Gap at charge neutrality of a Dirac cone in a square superlattice with plane group p4gm

In the infinite plane, H = σ·p + U + mσz with p = −i∇ and

U = 0
m = 0.3 + 0.8 C₁
C₁ = sin 2x sin y − sin x sin 2y

The coordinates are the phases of the reciprocal basis vectors b₁ and b₂, the second anticlockwise of the first, and energies are in units of ħ|b₁| times the cone's velocity. Reciprocal vectors G = (h, j) have integer entries, and |G|² = h² + j². Number the bands in order as …, −1, 1, …, continuing from the bare cones. Bound Δ = min E₁(k) − max E₋₁(k).

Bounds, including those on ‖W‖ and |k| below, are rounded outwards (lower ones down, upper ones up). Percentages and bounds on Δ come from the printed numbers.

Subdivision bounds the two entries of W = U + mσz: −0.94 ≤ 0.3 + 0.8 C₁ ≤ 1.54 and −1.54 ≤ −0.3 − 0.8 C₁ ≤ 0.94. So ‖W‖ ≤ 1.54.

H has no lowest level, so a truncated matrix A gives no bound by itself. In the window |E| < 0.8, and for |k| ≤ 0.708, an omitted wave keeps a margin d = |G| − 0.708 − 1.54 − 0.8. If every d is positive, the omitted block of H − E has an inverse between ±1/d, even while W is being switched on. So by the Schur complement, with N states kept, bands −1 and 1 lie between levels N/2 and N/2 + 1 of A − R and the same levels of A + R, where R = Σ W|p⟩⟨p|W/d over the omitted states. A bound counts only if it falls inside the window. Where a coarse search puts the edges:

states | least d | E₋₁ at Γ, in A | certified | E₁ at Γ, in A | certified
18 | (√4 − 0.708) − 2.34 ≈ −1.05 | −0.3000 | no bound | 0.3000 | no bound
42 | (√8 − 0.708) − 2.34 ≈ −0.22 | −0.2650 | no bound | 0.2650 | no bound
90 | (√16 − 0.708) − 2.34 ≈ 0.95 | −0.2660 | [−0.276, −0.256] | 0.2660 | [0.256, 0.276]
162 | (√26 − 0.708) − 2.34 ≈ 2.05 | −0.26714 | [−0.26724, −0.26705] | 0.26714 | [0.26705, 0.26724]

In A, E₋₁ is too low with 18 states and too high with 42 or 90 states, and E₁ is too low with 42 or 90 states and too high with 18 states. The lattice's symmetries, with the spin turned to match and time reversed for each reflection, leave 1/8 of the zone, a triangle with corners Γ = (0, 0), X = (1/2, 0) and M = (1/2, 1/2).

k | bare cones | E₋₁ | E₁
Γ | 0, 0 | [−0.268, −0.267] | [0.267, 0.268]
X | −0.50, 0.50 | [−0.538, −0.537] | [0.537, 0.538]
M | −0.71, 0.71 | [−0.694, −0.692] | [0.692, 0.694]

A is affine in k. On a triangle, the top Ritz value of A + R in the centre's states up to band −1 is convex, and so greatest at a corner. Six triangles give E₋₁ ≤ −0.259:

corners | top Ritz value there
Γ, (1/8, 0), (1/16, 1/16) | −0.259, −0.285, −0.276
(1/16, 1/16), (1/8, 0), (1/8, 1/8) | −0.277, −0.285, −0.308
(1/8, 0), (1/4, 0), (1/8, 1/8) | −0.287, −0.346, −0.302
(1/8, 1/8), (1/4, 0), (1/4, 1/4) | −0.307, −0.333, −0.411
(1/4, 0), X, (1/4, 1/4) | −0.345, −0.518, −0.388
(1/4, 1/4), X, M | −0.411, −0.478, −0.653

For E₁, add to A − R a large multiple of the projector on the centre's states up to band −1. By its rank, the least eigenvalue is still at most the level that bounds E₁. That is concave, and so least at a corner. Six triangles give E₁ ≥ 0.259:

corners | least eigenvalue there
Γ, (1/8, 0), (1/16, 1/16) | 0.259, 0.285, 0.276
(1/16, 1/16), (1/8, 0), (1/8, 1/8) | 0.277, 0.285, 0.308
(1/8, 0), (1/4, 0), (1/8, 1/8) | 0.287, 0.346, 0.301
(1/8, 1/8), (1/4, 0), (1/4, 1/4) | 0.307, 0.333, 0.411
(1/4, 0), X, (1/4, 1/4) | 0.345, 0.517, 0.387
(1/4, 1/4), X, M | 0.411, 0.478, 0.652

Conversely, E₋₁ ≥ −0.26724 at Γ and E₁ ≤ 0.26724 there too, so Δ ≤ 0.53448. The slack is the distance to that, as a share of its size. Now bisect the worst cell repeatedly, each half keeping its parent's bound if that is better.

triangles | max E₋₁ ≤ | min E₁ ≥ | Δ ≥ | slack | time
6 + 6 | −0.259 | 0.259 | 0.518 | 3.1% | 0.6 s
24 + 24 | −0.26705 | 0.26705 | 0.53410 | 0.071% | 2.4 s

So 0.53410 ≤ Δ ≤ 0.53448. Discarding the cells whose bounds rule them out puts the maximum within 0.023 of Γ and the minimum within 0.023 of Γ, up to symmetry.